Is there a bond in the 5fσu state of He₂³⁺?

An electron in ℝ³ has H = −½Δ − 2/r_A − 2/r_B in atomic units, with A and B fixed R apart. In ξ = (r_A+r_B)/R and η = (r_B−r_A)/R, the level that becomes 5f in the united atom, 5fσu, has axial angular momentum m = 0, one node in ξ and 3 nodes in η. With its energy E(R), does W = E + 4/R have a well, or dip under its limit at infinite R?

Bounds are rounded outwards (lower ones down, upper ones up), with distances after "good to" rounded up. The percentage and the limit on t come from the printed numbers, and are rounded down.

At large R, 5fσu becomes the antisymmetric pair of n = 3 parabolic states with n₁ = 1, n₂ = 1, at −2/9. There W ≈ −2/9 + 2/R + 18/R³ (uncertified), which repels at long range through the charges 2 and 1 of the fragments.

With E = −2p²/R², 2r_Ar_B(H−E) is the sum of X = −∂(ξ²−1)∂ + p²(ξ²−1) − 4Rξ on ξ > 1 and Y = −∂(1−η²)∂ + p²(1−η²) on |η| < 1. X's second eigenvalue α and Y's fourth β grow with p and cancel at the level, so 5fσu lies above a trial energy exactly when α + β > 0 there. On Laguerre and Legendre series, X and Y are diagonal plus a sum of squares. Dropping the squares beyond a cut gives exact floors under α and β, and zeroing the coefficients beyond it gives ceilings. At R = 91.4, cuts at N Laguerre and L Legendre terms of the right parity give:
N | L | W ≥ | W ≤ | above −2/9?
3 | 6 | −0.2390 | −0.1720 | undecided
3 | 7 | −0.2338 | −0.1882 | undecided
3 | 8 | −0.2145 | −0.1964 | yes
3 | 9 | −0.2036 | −0.1994 | yes
3 | 10 | −0.2009 | −0.2001 | yes
3 | 11 | −0.2005 | −0.2003 | yes

By the virial theorem the product RE falls as R grows, with slope −⟨−½Δ⟩. So a floor under E at R keeps W ≥ −2/9 inwards as far as (RE + 4)/(−2/9). From R = 100:
E(100) ≥ −0.243, so RW ≥ 100×(−0.243) + 4 = −20.3, good to 91.4.
E(91.4) ≥ −0.245, so RW ≥ 91.4×(−0.245) + 4 = −18.393, good to 82.8.
E(82.8) ≥ −0.247, so RW ≥ 82.8×(−0.247) + 4 = −16.4516, good to 74.1.
E(74.1) ≥ −0.25, so RW ≥ 74.1×(−0.25) + 4 = −14.525, good to 65.4.
E(65.4) ≥ −0.253, so RW ≥ 65.4×(−0.253) + 4 = −12.5462, good to 56.5.
E(56.5) ≥ −0.258, so RW ≥ 56.5×(−0.258) + 4 = −10.577, good to 47.6.
E(47.6) ≥ −0.265, so RW ≥ 47.6×(−0.265) + 4 = −8.614, good to 38.8.
E(38.8) ≥ −0.274, so RW ≥ 38.8×(−0.274) + 4 = −6.6312, good to 29.9.
E(29.9) ≥ −0.289, so RW ≥ 29.9×(−0.289) + 4 = −4.6411, good to 20.9.
E(20.9) ≥ −0.317, so RW ≥ 20.9×(−0.317) + 4 = −2.6253, good to 11.9.
E(11.9) ≥ −0.378, so RW ≥ 11.9×(−0.378) + 4 = −0.4982, good to 2.3.
E(2.3) ≥ −0.342, so RW ≥ 2.3×(−0.342) + 4 = 3.2134, which isn't negative.
These 12 steps (30 ms) prove W ≥ −2/9 for all R ≤ 100. They exclude neither a well above −2/9 nor one beyond 100. The 2/R alone would allow steps of 2/(2/9) ≈ 9; the first is 8.6, and the shortest but the last 8.6.

At R = 91.4, E ≤ −0.24408 lies at least 0.0218 under −2/9, which is at least 49.8% of the repulsion 4/91.4. Multiplying both charges by t and dividing R by t multiplies E by t² and the repulsion by t³, so 5fσu would dip under its limit for t < 0.498.